Temple's bound for H₈⁷⁺ as a piece of the simple cubic lattice

Nuclei 1–8, each of charge 1, are fixed at (0,0,0), (0,1,0), (1,1,0), (1,1,1), (1,2,0), (1,2,1), (2,0,1) and (2,1,1), in units of 2.5. An electron in ℝ³, at distances r₁, …, r₈ from them, has H = −½Δ − 1/r₁ − … − 1/r₈ in atomic units. We enclose its ground energy E from a trial function's mean ⟨H⟩ and variance σ².

Bounds are rounded outwards (lower ones down, upper ones up), and gaps come from the printed numbers. Each basis's ⟨H⟩ and Eckart's numerator are rounded up, and ρ and Eckart's denominator down.

The point group C₂ makes the sites within {1,7}, {2,8}, {3,4} and {5,6} equivalent. The distances, which the sums use unrounded, are
site | to 1 | to 2 | to 3 | to 4 | to 5 | to 6 | to 7 | to 8 | others' charge/distance, summed | ⟨H⟩ in its 1s orbital
1 | 0 | 2.5 | 3.54 | 4.33 | 5.59 | 6.12 | 5.59 | 6.12 | 1.60 | −2.09
2 | 2.5 | 0 | 2.5 | 3.54 | 3.54 | 4.33 | 6.12 | 5.59 | 1.94 | −2.42
3 | 3.54 | 2.5 | 0 | 2.5 | 2.5 | 3.54 | 4.33 | 3.54 | 2.28 | −2.75
5 | 5.59 | 3.54 | 2.5 | 3.54 | 0 | 2.5 | 6.12 | 4.33 | 1.94 | −2.42

The ground state has no node, so the group leaves it unchanged, and all trial functions below are invariant too. If ρ is at most the next level of that symmetry, then ⟨(H−E)(H−ρ)⟩ ≥ 0, so E ≥ ⟨H⟩ − σ²/(ρ − ⟨H⟩) once ⟨H⟩ < ρ. Birman–Schwinger with N Sturmian shells on each of the 8 sites and a bounded tail certifies these floors under the first three such levels:
N | lowest | second | third | time
2 | −5.57 | −5.57 | −5.56 | 30 ms
4 | −3.25 | −3.06 | −2.99 | 50 ms
6 | −3.01 | −2.62 | −2.47 | 0.2 s
8 | −2.98 | −2.54 | −2.37 | 1.4 s
9 | −2.974 | −2.524 | −2.346 | 2.4 s
So take ρ = −2.53.

As a first trial function u, add up
e^(−rᵢ²) for i = 1,7;
3e^(−rᵢ²) for i = 2,8;
2e^(−0.12rᵢ²) + 10e^(−rᵢ²) for i = 3,4;
3e^(−rᵢ²) for i = 5,6.
With T = −½Δ and V = T − H, normalized u has ⟨T⟩ = 0.478, ⟨V⟩ = 3.300, ‖Tu‖² = 0.937, 2⟨Tu,Vu⟩ = 4.340 and ⟨V²⟩ = 11.934. So ⟨H⟩ is in [−2.822, −2.821] and σ² = ‖Hu‖² − ⟨H⟩² ≈ 0.937 − 4.340 + 11.934 − 7.962, from unrounded integrals, is at most 0.569, which gives E ≥ −2.822 − 0.569/0.291 ≥ −4.78.

Now give each site Gaussians with exponents 0.025×2.5ʲ, j = 0–31 for s, 1–10 for p, 1–6 for d and 2–4 for f, and keep their combinations of that symmetry; the interval integrals take 26 s. Temple uses the Ritz vector, and Lehmann's bound is Temple's maximized over the basis, which grows in j or in angular momentum, whichever gives the smaller σ². The split is the percentage of σ² within 0.12 of a site, from 0.12 to 1.2, and beyond 1.2 (uncertified).
basis | size | ⟨H⟩ | σ² ≤ | split | Temple | Lehmann | its gap/(−E)
s, j≤3 | 16 | −2.869 | 0.399 | 33/50/17 | −4.05 | −3.95 | 36%
s, j≤6 | 28 | −2.912 | 0.279 | 66/19/15 | −3.65 | −3.55 | 22%
s, j≤10 | 44 | −2.914 | 0.116 | 37/26/37 | −3.22 | −3.19 | 9.3%
sp, j≤10 | 164 | −2.9627 | 0.0411 | 90/3/7 | −3.058 | −3.051 | 3.0%
sp, j≤15 | 184 | −2.9627 | 0.00774 | 50/15/35 | −2.981 | −2.979 | 0.55%
spd, j≤15 | 304 | −2.96410 | 0.00405 | 95/2/3 | −2.9735 | −2.9732 | 0.31%
spd, j≤20 | 324 | −2.96410 | 0.000592 | 67/13/20 | −2.9655 | −2.9654 | 0.044%
spd, j≤25 | 344 | −2.964109 | 0.000238 | 18/31/51 | −2.96466 | −2.96460 | 0.017%
spdf, j≤25 | 428 | −2.964139 | 6.76×10⁻⁵ | 60/17/23 | −2.96430 | −2.96429 | 0.0051%
spdf, j≤31 | 452 | −2.9641396 | 3.03×10⁻⁵ | 11/38/51 | −2.964210 | −2.964199 | 0.0020%
In the last row Temple's bound is 3.03×10⁻⁵/0.434 ≈ 7.0×10⁻⁵ under ⟨H⟩, and beats the Sturmian floor −2.974.

Raising the top exponent from 23283 to 2.3×10⁶ divides σ² by 6.8 and lifts Temple's bound by 0.0080, while the unrounded ⟨H⟩ moves by 6×10⁻⁹. A missing cusp costs variance in proportion to (charge × ψ)² at the site. The best ψ has |ψ| = 0.022 at {1,7}, |ψ| = 0.11 at {2,8}, |ψ| = 0.37 at {3,4} and |ψ| = 0.13 at {5,6}, which, counting every site, predicts shares of <1%, 7%, 82% and 10%; within 0.12 of the sites, the row spd, j≤15 has <1%, 7%, 82% and 11%.

Leaving out some of the 452 functions moves the two unrounded bounds as follows:
left out | ⟨H⟩ rises by | Lehmann falls by
j>10 | 5.8×10⁻⁶ | 0.079
exponents up to 0.0625 | 2.4×10⁻⁷ | 3.5×10⁻⁶
p | 0.0019 | 0.020
d | 0.00070 | 0.0030
f | 3.0×10⁻⁵ | 0.00031
those on {1,7} | 0.00015 | 0.00073
those on {2,8} | 0.0031 | 0.0085
those on {3,4} | 0.042 | 0.17
those on {5,6} | 0.0053 | 0.0047

The second level's floor from N = 4, −3.06, is under E itself and can't serve as ρ. With ρ = −2.62 from N = 6, Temple's last gap would be 8.8×10⁻⁵ in place of 7.0×10⁻⁵. Ignoring symmetry, ρ couldn't exceed the first excited level, about −2.627 (uncertified), which would widen the gap at least 1.2-fold. Lehmann's method with two levels under ρ = −2.35 gives E ≥ −2.964181. Its floor for the second level of this symmetry, with the second Ritz value, puts that level in [−2.50492, −2.50476], which is [0.45921, 0.45943] above E. By Eckart's inequality, at most (⟨H⟩ − E)/(ρ − E) ≤ 4.2×10⁻⁵/0.434 ≤ 9.7×10⁻⁵ of the last Ritz vector's squared norm lies outside the true state. Altogether −2.964181 ≤ E ≤ −2.9641396.